Binary alloy on the pyrochlore lattice, with V₁, V₂ and W

The infinite pyrochlore lattice has sites (0,0,0), (1,1,0), (1,0,1), (0,1,1), repeated with periods (2,2,0), (2,0,2) and (0,2,2), with metric R² = x² + y² + z². Each site has an occupation n = 0 or 1, and H = Σ V nᵢnⱼ + Σ W nᵢnⱼnₖ, counting each pair once, with couplings labelled by symmetry class. A solute atom has n = 1, and a host atom n = 0. W acts on every image of the triangle (−1,−1,0), (0,0,0), (1,0,1) (6 per site).

class | R² | example | pairs per site
1 | 2 | (0,0,0) to (1,1,0) | 3
2 | 6 | (0,0,0) to (2,−1,1) | 6

Bound the least energy per site E₀ at each concentration θ from 0 to 1, for (V₁, V₂, W) = (5, 1, −1), (6, −1, 1), (6, 1, −3), (−3, 1, 1) and (3, 2, 1).

With spatial averages θ = ⟨n⟩, P = ⟨nᵢnⱼ⟩ and T = ⟨nᵢnⱼnₖ⟩, the energy per site is E = 3V₁P₁ + 6V₂P₂ + 6WT. An inequality that holds in every state of a small cluster can be averaged over all the cluster's symmetry images. That makes it a linear constraint on these moments in any configuration, periodic or not. Below, a, b, c, … are the values on a cluster's sites, in order, and brackets give the classes of their pairs. Coexisting domains of two structures attain the chord between their points (θ, E). Kanamori's method proves a chord to be E₀ by writing E minus the chord as a sum of nonnegative terms.

For (5, 1, −1), E = 15P₁ + 6P₂ − 6T. A search of periodic cells suggests these structures, with moments (θ, P₁, P₂, T):
I: the pure host; (0, 0, 0, 0); E = 0
II: solute atoms only where x − y − z ≡ 2 mod 4 (4-site cell, space group R-3m); (1/4, 0, 0, 0); E = 0
III: solute atoms only where z ≡ 1 mod 2 (4-site cell, space group Imma); (1/2, 1/6, 1/6, 0); E = 7/2
IV: host atoms only where x + y + z ≡ 0 mod 4 (4-site cell, space group R-3m); (3/4, 1/2, 1/2, 1/4); E = 9
V: the pure solute; (1, 1, 1, 1); E = 15

On the triangle a (−1,−1,0), b (0,0,0), c (1,0,1) [ac in class 2; abc in T], L₁ = ⟨ac(1−b)⟩ = P₂ − T ≥ 0.
Chord I–II is exact, as E = 6L₁ + 15P₁ ≥ 0.
On the regular tetrahedron a (0,0,0), b (1,1,0), c (1,0,1), d (0,1,1) [all pairs in class 1], the integer N = a+b+c+d has ⟨N⟩ = 4θ and ⟨N²⟩ = 4θ + 12P₁, so (N−1)(N−2) ≥ 0 gives L₂ = 1 − 4θ + 6P₁ ≥ 0.
On the tetrahedron a (−1,−1,0), b (0,0,0), c (1,0,1), d (0,1,1) [ab, bc, bd, cd in class 1; ac, ad in 2; abc, abd in T], L₃ = ⟨acd + bcd(1−a) + (1−a)(1−b)(1−c)(1−d)⟩ = 1 − 4θ + 4P₁ + 2P₂ − 2T ≥ 0.
Chord II–III is exact, as E − (14θ − 7/2) = (1/2)L₂ + 3L₃ ≥ 0.
On (−1,−1,0), (0,0,0), (1,0,1) [ab, bc in 1; ac in 2; abc in T], L₄ = ⟨(1−a)(1−b)(1−c)⟩ = 1 − 3θ + 2P₁ + P₂ − T ≥ 0.
On the sites of L₂, N = a+b+c+d has ⟨N⟩ = 4θ and ⟨N²⟩ = 4θ + 12P₁, so (N−2)(N−3) ≥ 0 gives L₅ = 3 − 8θ + 6P₁ ≥ 0.
Chord III–IV is exact, as E − (22θ − 15/2) = 6L₄ + (1/2)L₅ ≥ 0.
On (0,0,0), (1,1,0) [in class 1], L₆ = ⟨(1−a)(1−b)⟩ = 1 − 2θ + P₁ ≥ 0.
Chord IV–V is exact, as E − (24θ − 9) = 6L₄ + 3L₆ ≥ 0.

The formation energies E − 15θ are −15/4 (II), −4 (III) and −9/4 (IV). A linear program at fixed θ also bounds E₀, starting from the range that the one-site moment leaves each term alone (Fréchet's inequalities). The table gives its bound at the θ of II, III and IV as larger clusters are admitted, and the worst gap there, relative to the 39/32 by which II beats a random arrangement with the same θ, which has E = 39/32.

θ | 1/4 | 1/2 | 3/4 | gap
each term alone (Fréchet) | −3/2 | −3 | 6 | 533%
plus L on ≤ 3 sites | 0 | 3 | 9 | 41%
plus L on ≤ 4 sites | 0 | 7/2 | 9 | 0

For (6, −1, 1), E = 18P₁ − 6P₂ + 6T. The candidates are:
I: θ = 0, E = 0
VI: solute atoms only at (0,0,0), (3,2,1), (1,3,2), (2,1,3), with periods (4,0,0), (0,4,0), (0,0,4) (16-site cell, space group P4₃32); (1/4, 0, 1/8, 0); E = −3/4
VII: solute atoms only where 2x + y ≡ 0, 1 mod 4 (8-site cell, space group P4₃22); (1/2, 1/6, 1/3, 1/12); E = 3/2
IV: θ = 3/4, E = 15/2
V: θ = 1, E = 18

On the tetrahedron a (−1,−1,0), b (0,0,0), c (1,0,1), d (0,1,1) [ab, cd in 1; ac, ad in 2; abc, abd in T], L₇ = ⟨abcd + a(1−b)(1−c)(1−d) + cd(1−a)⟩ = θ − 2P₂ + 2T ≥ 0.
Chord I–VI is exact, as E + 3θ = 3L₇ + 18P₁ ≥ 0.
Chord VI–VII is exact, as E − (9θ − 3) = 3L₂ + 3L₇ ≥ 0.
On a (0,0,0), b (1,1,0), c (2,2,0), d (1,0,1), e (0,1,1), add these lines, whose means follow the arrows:
  c − (b + d + e) − 2a → −4θ
  ab + ad + ae + de − bc → 3P₁
  −(cd + ce) → −2P₂
  bcd + bce → 2T
Over 2⁵ states the least sum is −2, so L₈ = 2 − 4θ + 3P₁ − 2P₂ + 2T ≥ 0.
Chord VII–IV is exact, as E − (24θ − 21/2) = (3/2)L₅ + 3L₈ ≥ 0.
On the sites of L₄, ⟨a(1−b)(1−c) + c(1−a)(1−b)⟩ = 2θ − 2P₁ − 2P₂ + 2T, so L₉ = θ − P₁ − P₂ + T ≥ 0.
Chord IV–V is exact, as E − (42θ − 24) = 24L₆ + 6L₉ ≥ 0.
The formation energies E − 18θ are −21/4 (VI), −15/2 (VII) and −6 (IV).

For (6, 1, −3), E = 18P₁ + 6P₂ − 18T. The candidates are:
I: θ = 0, E = 0
II: θ = 1/4, E = 0
V: θ = 1, E = 6

On (−1,−1,0), (0,0,0), (1,0,1) [ab, bc in class 1; abc in T], ⟨ab(1−c) + bc(1−a)⟩ = 2P₁ − 2T, so L₁₀ = P₁ − T ≥ 0.
Chord I–II is exact, as E = 6L₁ + 12L₁₀ + 6P₁ ≥ 0.
On the sites of L₃, L₁₁ = ⟨ab(1−c)(1−d) + acd(1−b) + bcd(1−a) + (1−a)(1−b)(1−c)(1−d)⟩ = 1 − 4θ + 5P₁ + 2P₂ − 4T ≥ 0.
Chord II–V is exact, as E − (8θ − 2) = 2L₁ + 8L₁₀ + 2L₁₁ ≥ 0.
At θ = 1/4 the linear program's bound, with Fréchet's inequalities always kept, drops from 0 to −6/5 without L₁₀. No other single L matters there.

For (−3, 1, 1), E = −9P₁ + 6P₂ + 6T. The candidates are:
I: θ = 0, E = 0
VIII: solute atoms only at (0,0,0), (1,1,0), (1,0,1), (0,1,1), with periods (4,0,0), (0,4,0), (0,0,4) (16-site cell, space group P-43m); (1/4, 1/8, 0, 0); E = −9/8
IX: solute atoms only where 3x + z ≡ 0, 1, 3, 4 mod 12 (24-site cell, space group P2/c); (1/3, 1/6, 1/36, 0); E = −4/3
X: solute atoms only where 3x − z ≡ 0, 1, 7, 8 mod 10 (20-site cell, space group I4₁/a); (2/5, 1/5, 1/15, 0); E = −7/5
XI: host atoms only where z ≡ 0 mod 3 (12-site cell, space group I4₁/amd); (2/3, 4/9, 1/3, 2/9); E = −2/3
IV: θ = 3/4, E = 0
V: θ = 1, E = 3

On the sites of L₁₀, L₁₂ = ⟨b(1−a)(1−c)⟩ = θ − 2P₁ + T ≥ 0.
Chord I–VIII is exact, as E + (9/2)θ = (9/2)L₁₂ + 6P₂ + (3/2)T ≥ 0.
On a (1,−1,−2), b (2,0,−2), c (−1,1,−2), d (0,2,−2), e (0,−1,−1), f (−1,0,−1), g (3,0,−1), k (0,3,−1), l (3,−1,0), m (1,1,0), o (−1,3,0), p (2,−1,1), r (−1,2,1), s (3,2,1), t (2,3,1), u (2,0,2), v (3,1,2), w (0,2,2), β (1,3,2), add:
  2(a + c + l + o + v + β) − 8m → 4θ
  −4(ab + ae + bg + cd + cf + dk + ef + gl + ko + lp + or + pu + rw + st + sv + tβ + uv + wβ) → −72P₁
  4(be + bm + df + dm + em + fm + gm + gp + km + kr + mp + mr + ms + mt + mu + mw + su + tw) + 2(af + ag + bl + ce + ck + do + lu + ow + pv + rβ + sβ + tv) → 96P₂
  2(bd + ep + fr + gs + kt + uw) − 2(am + cm + lm + mo + mv + mβ) → 0, in a further class 3, with R² = 8
  abg + aef + bgl + cdk + cef + dko + lpu + orw + puv + rwβ + stv + stβ → 12T
Over 2¹⁹ states the least sum is −8, so L₁₃ = 2 + θ − 18P₁ + 24P₂ + 3T ≥ 0.
Chord VIII–IX is exact, as E − (−(5/2)θ − 1/2) = (9/4)L₁₂ + (1/4)L₁₃ + 3T ≥ 0.
On a (1,1,0), b (2,2,0), c (0,1,1), d (3,2,1), e (2,0,2), f (1,3,2), add:
  −(e + f) → −2θ
  −(ab + ac + bd) → −3P₁
  ad + ae + bc + bf + cf + de → 6P₂
  ef − cd → 0, in a further class 4, with R² = 10
  abc → T
Over 2⁶ states the least sum is −1, so L₁₄ = 1 − 2θ − 3P₁ + 6P₂ + T ≥ 0.
Chord IX–X is exact, as E − (−θ − 1) = 3L₁₂ + L₁₄ + 2T ≥ 0.
On (2,2,0), (1,0,1), (3,1,2) [all pairs in class 2], (a+b+c−1)(a+b+c−2) ≥ 0 gives L₁₅ = 1 − 3θ + 3P₂ ≥ 0.
On a (2,1,−1), b (1,2,−1), c (0,0,0), d (1,1,0), e (2,2,0), f (3,3,0), g (1,0,1), k (0,1,1), l (3,2,1), m (2,3,1), o (2,0,2), p (3,1,2), r (0,2,2), s (1,3,2), add:
  6(d + e) − (c + f + g + k + l + m + o + p + r + s) − 2(a + b) → −2θ
  2ab + cg + ck + fl + fm − (gk + go + kr + lm + lp + ms) − 3(ad + ae + bd + be + cd + ef) − 4(dg + dk + el + em) − 6de → −40P₁
  dl + dm + do + dr + eg + ek + ep + es + gp + ks + lo + mr → 12P₂
  3(adg + ael + bdk + bem) + 2(acd + aef + bcd + bef + deg + dek + del + dem) + gko + gkr + lmp + lms → 32T
Over 2¹⁴ states the least sum is −8, so L₁₆ = 4 − θ − 20P₁ + 6P₂ + 16T ≥ 0.
Chord X–XI is exact, as E − ((11/4)θ − 5/2) = 2L₁₂ + (3/2)L₁₅ + (1/4)L₁₆ ≥ 0.
On a (1,1,0), b (2,2,0), c (1,0,1), d (0,1,1), e (3,2,1), f (2,0,2), add:
  −(d + e + f) → −3θ
  −(ab + ac + cf) → −3P₁
  ae + ef → 2P₂
  abc + abd + acf + cdf − abe → 3T
Over 2⁶ states the least sum is −2, so L₁₇ = 2 − 3θ − 3P₁ + 2P₂ + 3T ≥ 0.
Chord XI–IV is exact, as E − (8θ − 6) = 4L₄ + 7L₁₂ + L₁₇ ≥ 0.
Chord IV–V is exact, as E − (12θ − 9) = 6L₄ + 3L₆ + 12L₁₂ ≥ 0.
The formation energies E − 3θ are −15/8 (VIII), −7/3 (IX), −13/5 (X), −8/3 (XI) and −9/4 (IV). At θ = 2/5 the linear program's bound drops from −7/5 to −759/535 without L₁₂. No other single L matters there.

For (3, 2, 1), E = 9P₁ + 12P₂ + 6T. The candidates are:
I: θ = 0, E = 0
II: θ = 1/4, E = 0
XII: solute atoms only where z ≡ 0 mod 3 (12-site cell, space group I4₁/amd); (1/3, 1/9, 0, 0); E = 1
III: θ = 1/2, E = 7/2
IV: θ = 3/4, E = 12
V: θ = 1, E = 27

Chord I–II is exact, as E = 9P₁ + 12P₂ + 6T ≥ 0.
On a (3,0,−1), b (2,1,−1), c (0,0,0), d (1,1,0), e (2,2,0), f (2,−1,1), g (1,0,1), add:
  −(a + b + c + e + f + g) − 2d → −8θ
  bd + be + cd + cg + de + dg → 6P₁
  ad + ae + af + bc + bg + cf + df + eg → 8P₂
  −(abe + bcd + bdg + cfg + deg) → −5T
Over 2⁷ states the least sum is −2, so L₁₈ = 2 − 8θ + 6P₁ + 8P₂ − 5T ≥ 0.
Chord II–XII is exact, as E − (12θ − 3) = (3/2)L₁₈ + (27/2)T ≥ 0.
On a (3,0,−1), b (2,1,−1), c (3,−1,0), d (4,0,0), e (1,1,0), f (2,2,0), g (2,−1,1), k (1,0,1), l (0,1,1), m (4,1,1), o (3,2,1), p (2,3,1), r (2,0,2), s (3,1,2), t (0,2,2), u (1,3,2), v (2,1,3), w (1,2,3), add:
  −2(a + b + c + d + g + l + m + p + t + u + v + w) − 6(e + f + k + o + r + s) → −60θ
  3(ef + ek + fo + kr + os + rs) + ac + ad + be + bf + cd + el + fp + gk + gr + kl + mo + ms + op + rv + sv + tu + tw + uw → 36P₁
  2(eo + er + fk + fs + ks + or) + ae + af + ag + am + bc + bd + bk + bo + ck + cm + cr + dg + do + ds + eg + ep + et + fl + fm + fu + gs + kt + kv + lr + lu + lw + mr + ou + ov + ps + pt + pw + rw + sw + tv + uv → 48P₂
  abe + abf + cgk + cgr + dmo + dms + elt + fpu + klt + opu + rvw + svw → 12T
Over 2¹⁸ states the least sum is −16, so L₁₉ = 4 − 15θ + 9P₁ + 12P₂ + 3T ≥ 0.
Chord XII–III is exact, as E − (15θ − 4) = L₁₉ + 3T ≥ 0.
On a (0,−2,−2), b (−2,0,−2), c (0,−1,−1), d (−1,0,−1), e (−2,−2,0), f (−1,−1,0), g (0,0,0), k (1,1,0), l (2,2,0), m (1,0,1), o (0,1,1), p (2,0,2), r (0,2,2), add:
  6g − 2(c + d + f + k + m + o) → −6θ
  cd + cf + df + km + ko + mo − (ac + bd + ef + kl + mp + or) − 3(cg + dg + fg + gk + gm + go) → −18P₁
  3(cgk + cgm + dgk + dgo + fgm + fgo) + acd + acf + bcd + bdf + cef + def + klm + klo + kmp + kor + mop + mor → 30T
Over 2¹³ states the least sum is −6, so L₂₀ = 1 − θ − 3P₁ + 5T ≥ 0.
On the sites of L₁₉, add:
  −6(a + b + c + d + g + l + m + p + t + u + v + w) − 12(e + f + k + o + r + s) → −144θ
  3(ef + ek + fo + kr + os + rs) + 2(ab + be + bf + cg + dm + el + fp + gk + gr + kl + lt + mo + ms + op + pu + rv + sv + vw) + ac + ad + cd + tu + tw + uw → 60P₁
  2(ae + af + ck + cr + do + ds + eo + er + et + fk + fs + fu + ks + kt + or + ou + rw + sw) + ag + am + bc + bd + bk + bo + cm + dg + eg + ep + fl + fm + gs + kv + lr + lu + lw + mr + ov + ps + pt + pw + tv + uv → 60P₂
  −(abe + abf + cgk + cgr + dmo + dms + elt + fpu + klt + opu + rvw + svw) → −12T
Over 2¹⁸ states the least sum is −52, so L₂₁ = 13 − 36θ + 15P₁ + 15P₂ − 3T ≥ 0.
On a cluster of 18 sites, optimized weights (not listed), checked on all 2¹⁸ states, give L₂₂ = 14 − 36θ + 11P₁ + 14P₂ + 2T ≥ 0.
Chord III–IV is not proved: E − (34θ − 122/9) = 4L₄ + 2L₂₀ + (2/9)L₂₁ + (1/3)L₂₂ ≥ 0 falls 1/18 short, at moments (38/63, 20/63, 2/7, 1/9) for which no structure was found.
Chord IV–V is exact, as E − (60θ − 33) = 12L₄ + 21L₆ + 18L₁₂ ≥ 0.
The formation energies E − 27θ are −27/4 (II), −8 (XII), −10 (III) and −33/4 (IV).

The searches whose results were kept took 8 s.